Testing the harmonic approximation for a linear rotor in an axial field

(a) A linear rotor has H = L² + V with V = −cos θ − cos²θ, in units of its rotational constant. E₀ is its lowest energy. Let C be the estimate of E₀ from the harmonic approximation at the minimum of V. Prove or refute the claim E₀ ≥ C.
(b) As in (a), with V = −6 cos θ − cos²θ.
(c) As in (a), with V = −10 cos θ − cos²θ.

Bounds are rounded outwards (lower ones down, upper ones up), and in the proof C is rounded towards E₀. Gaps and percentages come from the rounded numbers as printed.

(a) The ground state has no node, so work among functions of θ alone. Here ∇²ψ = ψ″ + ψ′ cot θ, with weight sin θ. With c = cos θ ∈ [−1, 1], V = −c² − c.

V is least at θ = 0, where V ≈ −2 + (3/2)θ², a 2-dimensional oscillator. So C = −2 + 2√(3/2) = √6 − 2 > 0.449.

Take ψ = 1 + c/2, so that ψ′ = −(1/2) sin θ. Averaging over the normalized measure, ⟨cⁿ⁺²⟩/⟨cⁿ⟩ = (n + 1)/(n + 3) and odd moments vanish, so ⟨c²⟩ = 1/3 and ⟨c⁴⟩ = 1/5. Then
  norm = ⟨c²/4 + c + 1⟩ = 1/12 + 1 = 13/12
  kinetic = ⟨−c²/4 + 1/4⟩ = −1/12 + 1/4 = 1/6
  potential = ⟨−c⁴/4 − 5c³/4 − 2c² − c⟩ = −1/20 − 2/3 = −43/60
and E₀ ≤ (1/6 − 43/60)/(13/12) = −33/65 < −0.507. That is less than C, so the claim is false.

A valid lower bound. For real W(θ), integrating ‖ψ′ + Wψ‖² by parts gives H = A†A + U, with A = d/dθ + W and U = V + div W − W², where div W = W′ + W cot θ. As A†A ≥ 0, E₀ ≥ inf U, and a number lies under U if the difference can be written with no negative term. With W = (bc + a) sin θ, U = b²c⁴ + 2abc³ + (a² − b² + 3b − 1)c² + (−2ab + 2a − 1)c − a² − b, and inf U is largest near a = 0.523 and b = 0.227. For W = (9c/40 + 21/40) sin θ,
  div W = 27c²/40 + 21c/20 − 9/40 and W² = −81c⁴/1600 − 189c³/800 − 9c²/40 + 189c/800 + 441/1600
  U = 81c⁴/1600 + 189c³/800 − c²/10 − 149c/800 − 801/1600
  U + 3/5 = (c + 1)[(c − 1/2)²(81c/1600 + 89/800) + (1/8)(c − 3/4)² + (3c/6400 + 1/800)] ≥ 0
so E₀ ≥ −3/5 = −0.6.

So −0.600 ≤ E₀ ≤ −0.507, a gap of 6.4% of the zero-point energy (1.46). Numerically (uncertified) E₀ ≈ −0.5411. On the same scale the lower bound misses it by 4.0%, and the upper by 2.3%. C ≈ 0.4495 lies above the numerical E₀ by 68% of that scale.

(b) With c = cos θ ∈ [−1, 1], V = −c² − 6c.

V is least at θ = 0, where V ≈ −7 + 4θ², a 2-dimensional oscillator. So C = −7 + 2·2 = −3.

Take ψ = 1 + 3c/2, so that ψ′ = −(3/2) sin θ. Averaging over the normalized measure, ⟨cⁿ⁺²⟩/⟨cⁿ⟩ = (n + 1)/(n + 3) and odd moments vanish, so ⟨c²⟩ = 1/3 and ⟨c⁴⟩ = 1/5. Then
  norm = ⟨9c²/4 + 3c + 1⟩ = 3/4 + 1 = 7/4
  kinetic = ⟨−9c²/4 + 9/4⟩ = −3/4 + 9/4 = 3/2
  potential = ⟨−9c⁴/4 − 33c³/2 − 19c² − 6c⟩ = −9/20 − 19/3 = −407/60
and E₀ ≤ (3/2 − 407/60)/(7/4) = −317/105 < −3.019. That is less than C, so the claim is false.

A valid lower bound. With W = (bc + a) sin θ, U = b²c⁴ + 2abc³ + (a² − b² + 3b − 1)c² + (−2ab + 2a − 6)c − a² − b, and inf U is largest near a = 1.92 and b = −0.259. For W = (77/40 − 21c/80) sin θ,
  div W = −63c²/80 + 77c/20 + 21/80 and W² = −441c⁴/6400 + 1617c³/1600 − 931c²/256 − 1617c/1600 + 5929/1600
  U = 441c⁴/6400 − 1617c³/1600 + 2367c²/1280 − 1823c/1600 − 5509/1600
  U + 147/40 = (1 − c)[(c − 1/2)²(2743/3200 − 441c/6400) + (1 − c)(447/25600 − c/64) + 3/25600] ≥ 0
so E₀ ≥ −147/40 = −3.675.

So −3.675 ≤ E₀ ≤ −3.019, a gap of 20% of the zero-point energy (3.35). Numerically (uncertified) E₀ ≈ −3.6468. On the same scale the lower bound misses it by 0.84%, and the upper by 19%. C = −3 lies above the numerical E₀ by 19% of that scale.

(c) With c = cos θ ∈ [−1, 1], V = −c² − 10c.

V is least at θ = 0, where V ≈ −11 + 6θ², a 2-dimensional oscillator. So C = −11 + 2√6 > −6.11.

Take ψ = 1 + 5c + 5c², so that ψ′ = (−10c − 5) sin θ. Averaging over the normalized measure, ⟨cⁿ⁺²⟩/⟨cⁿ⟩ = (n + 1)/(n + 3) and odd moments vanish, so ⟨c²⟩ = 1/3, ⟨c⁴⟩ = 1/5 and ⟨c⁶⟩ = 1/7. Then
  norm = ⟨25c⁴ + 50c³ + 35c² + 10c + 1⟩ = 5 + 35/3 + 1 = 53/3
  kinetic = ⟨−100c⁴ − 100c³ + 75c² + 100c + 25⟩ = −20 + 25 + 25 = 30
  potential = ⟨−25c⁶ − 300c⁵ − 535c⁴ − 360c³ − 101c² − 10c⟩ = −25/7 − 107 − 101/3 = −3029/21
and E₀ ≤ (30 − 3029/21)/(53/3) = −2399/371 < −6.46. That is less than C, so the claim is false.

A valid lower bound. With W = a sin θ, U = (a² − 1)c² + (2a − 10)c − a², and inf U is largest near a = 2.14. For W = (11/5) sin θ,
  div W = 22c/5 and W² = 121/25 − 121c²/25
  U = 96c²/25 − 28c/5 − 121/25
  U + 4129/600 = 96c²/25 − 28c/5 + 49/24 = (96/25)(c − 35/48)² ≥ 0
so E₀ ≥ −4129/600 > −6.89.

So −6.89 ≤ E₀ ≤ −6.46, a gap of 10% of the zero-point energy (4.30). Numerically (uncertified) E₀ ≈ −6.699. On the same scale the lower bound misses it by 4.4%, and the upper by 5.6%. C ≈ −6.101 lies above the numerical E₀ by 14% of that scale.